Lower bounds from smaller clusters, for d K⁺ p̄ π⁻

Four point charges move in continuous three-dimensional space, with H = Σ pᵢ²/2mᵢ + Σᵢ<ⱼ qᵢqⱼ/rᵢⱼ and ħ = 1. Particles 1 to 4 are d, p̄, K⁺, π⁻, with charges +1, −1, +1, −1 and masses 17.75, 8.88, 4.672, 1.321 in muon masses, so that energies are in muonic hartree. Only Coulomb forces act, and nothing decays. E is the bottom of the spectrum, at zero total momentum. Labels such as 12 name groups of particles. Bound E by splitting H.

Bounds are rounded outwards (lower ones down, upper ones up), with the hydrogen molecules' inverse masses and each ν in the sums over pairs rounded down. Gaps, and percentages of them, come from the printed numbers.

If H is split into pieces, E is at least the sum of their ground energies. An attraction −g/r with kinetic energy νk²/2, where the momentum k is conjugate to the separation, has the ground energy −g²/(2ν). An isolated pair has ν = 1/mᵢ + 1/mⱼ:
attracting pairs | g | ν | energy alone
12 | 1 | 1/17.75 + 1/8.88 | −2.959
14 | 1 | 1/17.75 + 1/1.321 | −0.6147
23 | 1 | 1/8.88 + 1/4.672 | −1.531
34 | 1 | 1/4.672 + 1/1.321 | −0.5149

Drop the repulsions (13, 24) and divide each particle's kinetic energy equally among its attractions. Rounded down, the pairs get ν₁₂ = 0.08447; ν₁₄ = 0.4066; ν₂₃ = 0.1633; ν₃₄ = 0.4855, so E ≥ −½[1/0.08447 + 1/0.4066 + 1/0.1633 + 1/0.4855] ≥ −11.241. Better, particle 1 gives all to 12; 2 gives all to 12; 3 gives all to 23; 4 gives 0.5 to 14 and 0.5 to 34. Then ν₁₂ = 0.1689; ν₁₄ = ν₃₄ = 0.3785; ν₂₃ = 0.2140, and E ≥ −½[1/0.1689 + 2 × 1/0.3785 + 1/0.2140] ≥ −7.939.

At zero total momentum p₁ can be eliminated, and any combination Σcₙpₙ with cⱼ − cᵢ = 1 (and c₁ = 0) is conjugate to the separation of i and j. A semidefinite program picks
k₁₂ = p₂ + 0.55p₃ + 0.34p₄, ν₁₂ = 0.1606
k₁₄ = 0.04p₂ + 0.12p₃ + p₄, ν₁₄ = 0.468
k₂₃ = −0.16p₂ + 0.84p₃ + 0.23p₄, ν₂₃ = 0.272
k₃₄ = −0.02p₂ − 0.21p₃ + 0.79p₄, ν₃₄ = 0.494
To three decimals, Σνk² is 0.169p₂² + 0.269p₃² + 0.809p₄² + 0.112p₂·p₃ + 0.111p₂·p₄ + 0.114p₃·p₄, and twice the kinetic energy is 0.169p₂² + 0.27p₃² + 0.813p₄² + 0.113p₂·p₃ + 0.113p₂·p₄ + 0.113p₃·p₄. Unrounded, the latter minus the former is positive semidefinite. So E ≥ −½[1/0.1606 + 1/0.468 + 1/0.272 + 1/0.494] ≥ −7.033.

A triple can also keep part of a repulsion. Each takes a positive part of the kinetic form, which fixes its three ν (rounded here, with their shares of the isolated values; the rest of each is spent in triples that lack that pair). Its energy is at least inf (hφ)/φ for its Hamiltonian h and any φ > 0 (Barta). Here log φ is a polynomial of 255 terms in compactified distances, and Bernstein expansions verify the infimum. With optimized shares:
124: potential −0.43/r₁₂ − 0.83/r₁₄ + 0.78/r₂₄, with ν₁₂ = 0.07302 (43%), ν₁₄ = 0.26895 (33%), ν₂₄ = 0.12631 (15%). Its pair 14 alone would have −1.281, and the triple is above −1.2892.
123: potential −0.57/r₁₂ − 0.84/r₂₃ + 0.85/r₁₃, with ν₁₂ = 0.09579 (57%), ν₂₃ = 0.20803 (64%), ν₁₃ = 0.04947 (18%). Its pair 12 alone would have −1.696, and the triple is above −1.7120.
234: potential −0.16/r₂₃ − 0.51/r₃₄ + 0.22/r₂₄, with ν₂₃ = 0.09556 (29%), ν₃₄ = 0.44278 (46%), ν₂₄ = 0.16518 (19%). Its pair 34 alone would have −0.2937, and the triple is above −0.2951.
134: potential −0.17/r₁₄ − 0.49/r₃₄ + 0.15/r₁₃, with ν₁₄ = 0.3467 (43%), ν₃₄ = 0.4698 (48%), ν₁₃ = 0.0094 (3.5%). Its pair 34 alone would have −0.2555, and the triple is above −0.2715.
So E ≥ −1.2892 − 1.7120 − 0.2951 − 0.2715 ≥ −3.568.

Alternatively, keep all six forces. At each distance R of its nuclei, a hydrogen molecule's electrons lie above the clamped curve W(R), which includes 1/R and is bounded below separately. Let −ε(s) be the resulting lower bound on the nuclear motion sk²/2 + W, so that ε(0) = 1.1746. Let 2 and 4 play the molecule's electrons, with an inverse mass of at least a = 0.1126, and keep only the relative motion of 1 and 3, whose inverse masses, rounded down, add up to ν = 0.27033. Scaling gives s = ν/a ≥ 2.4, and E ≥ −ε/a = −1.0118/0.1126 ≥ −8.986. Better, give a share θ of the whole potential to this molecule, with a = 0.1126, and the rest to a second, of opposite charges, in which 1 and 3 play the electrons, with inverse mass b = 0.05633. What is left lets the nuclei vibrate with s = (0.27033 − 2b)/a ≥ 1.4 and (0.8696 − 2a)/b ≥ 11. So E ≥ −1.0118θ²/a − 1.0118(1 − θ)²/b, whose maximum, near θ = 0.667, is at least −5.990. The value ε = 1.0118 isn't set by the well, but is all that is proved about W beyond R = 170.

From above, the separately calculated fragments 12 + 34 give E ≤ −3.474, which 200 correlated Gaussians don't improve. Relative to that energy:
pieces | E ≥ | gap | seconds
pairs, equal shares | −11.241 | 224% | –
pairs, tuned shares | −7.939 | 129% | –
pairs, mixed momenta | −7.033 | 102% | 0.05
triples | −3.568 | 2.7% | 120
one hydrogen molecule | −8.986 | 159% | –
two hydrogen molecules | −5.990 | 72% | –
Thus −3.568 ≤ E ≤ −3.474, from the row for triples. Triples close 97% of the gap that pairs leave.

The rest is uncertified. The triples' own trial energies add up to −3.540, so up to about 30% of their gap comes from bounding them, and the rest from the splitting. With the repulsions dropped, the best triples would give about −6.86. The last column is the loss, relative to |E|, of the best splitting without that triple and its copies.
triple | loss without it
124 | 15%
123 | 40%
234 | 3.0%
134 | 2.4%